Anticommutation bounds for the Kitaev–Ising model on a 14-site fragment of the honeycomb lattice

With Pauli matrices X, Y, Z on 14 sites, H is the sum of
ZᵢZⱼ + 4XᵢXⱼ on i–j = 1–2, 4–7, 5–6, 8–10, 9–11, 12–14
ZᵢZⱼ + 4YᵢYⱼ on i–j = 3–4, 5–8, 7–9, 10–12, 11–13
5ZᵢZⱼ on i–j = 1–4, 2–5, 7–8, 11–12
Bound its lowest eigenvalue E₀.

Bounds, including those on the stars' eigenvalues, are rounded outwards (lower ones down, upper ones up). Percentages come from the printed bounds.

The 26 terms alone give E₀ ≥ −11×1 − 11×4 − 4×5 = −75. If strings P anticommute in pairs, (Σ cP)² = Σ c². Split H into such groups, and add up their minima:
  4X₁X₂ + 5Z₂Z₅ ≥ −√41
  Z₄Z₇ + 4Y₇Y₉ ≥ −√17
  4X₄X₇ + 4Y₃Y₄ + 5Z₁Z₄ ≥ −√57
  4X₅X₆ + Z₅Z₈ ≥ −√17
  4X₈X₁₀ + 4Y₅Y₈ + 5Z₇Z₈ ≥ −√57
  4X₉X₁₁ + 4Y₁₁Y₁₃ + 5Z₁₁Z₁₂ ≥ −√57
  4X₁₂X₁₄ + 4Y₁₀Y₁₂ ≥ −√32
  the 9 terms left, one by one, ≥ −9
So E₀ ≥ −9×1 − √41 − 2×√17 − 3×√57 − √32 ≥ −51.956.

Halving some terms between two groups does better:
  4X₁X₂ + 2.5Z₂Z₅ ≥ −√22.25
  Z₄Z₇ + 2Y₇Y₉ ≥ −√5
  4X₄X₇ + 4Y₃Y₄ + 5Z₁Z₄ ≥ −√57
  2X₅X₆ + Z₅Z₈ ≥ −√5
  2X₅X₆ + 2Y₅Y₈ + 2.5Z₂Z₅ ≥ −√14.25
  4X₈X₁₀ + 2Y₅Y₈ + 5Z₇Z₈ ≥ −√45
  Z₉Z₁₁ + 2Y₇Y₉ ≥ −√5
  4X₉X₁₁ + 4Y₁₁Y₁₃ + 2.5Z₁₁Z₁₂ ≥ −√38.25
  4X₁₂X₁₄ + 4Y₁₀Y₁₂ + 2.5Z₁₁Z₁₂ ≥ −√38.25
  the 8 terms left, one by one, ≥ −8
So E₀ ≥ −8×1 − √22.25 − 3×√5 − √57 − √14.25 − √45 − 2×√38.25 ≥ −49.828.

Or split H into stars, each with half of each of one site's bonds. Their lowest eigenvalues are at least −3.702 for {1,2}, −2.5 for {3,6,13,14}, −4.624 for {4,5,7,8,11,12} and −3.373 for {9,10}, so E₀ ≥ −51.894.

From above, take a stabilizer state with Z₁Z₂ = X₁X₂ = Z₅Z₆ = X₅X₆ = Z₈Z₁₀ = X₈X₁₀ = Z₁₂Z₁₄ = X₁₂X₁₄ = Z₃Z₄ = Y₃Y₄ = Z₇Z₉ = Y₇Y₉ = Z₁₁Z₁₃ = Y₁₁Y₁₃ = −1. The other 12 terms average 0, as each anticommutes with one of these (Z₄Z₇ with Y₃Y₄, X₄X₇ with Z₃Z₄, Z₉Z₁₁ with Y₇Y₉, X₉X₁₁ with Z₇Z₉, Z₅Z₈ with X₅X₆, Y₅Y₈ with Z₅Z₆, Z₁₀Z₁₂ with X₈X₁₀, Y₁₀Y₁₂ with Z₈Z₁₀, …). So E₀ ≤ −7×4 − 7×1 = −35.

A Lanczos vector on 16,384 states certifies E₀ ≤ −44.34566. Relative to that upper bound, the groups are 12% off, the stars 17% and the stabilizer state 21%. A moment bound minimizes ⟨H⟩ requiring only ⟨O†O⟩ ≥ 0, for O in the span of 1 and:
  the 42 single Paulis (153 moments after symmetry): no gain over −75
  the 26 terms, knowing only which anticommute (Lovász): E₀ ≥ −47.835, 7.9% off
  the terms, with their true products (313 moments): E₀ ≥ −47.835, 7.9% off
  + all strings on a site or bond (1050 moments, 0.4 s): E₀ ≥ −45.243, 2.0% off
  + products of touching terms (2238 moments, 4 s): E₀ ≥ −44.607, 0.59% off

Uncertified means of each type of term:
term | Lovász | last relaxation | a ground state
ZZ on 1–2, 4–7, 5–6, … | −0.844 | −0.737 | −0.731
XX | −0.627 | −0.591 | −0.591
ZZ on 3–4, 5–8, 7–9, … | −0.813 | −0.685 | −0.677
YY | −0.596 | −0.572 | −0.572
ZZ on 1–4, 2–5, 7–8, … | −0.587 | −0.558 | −0.549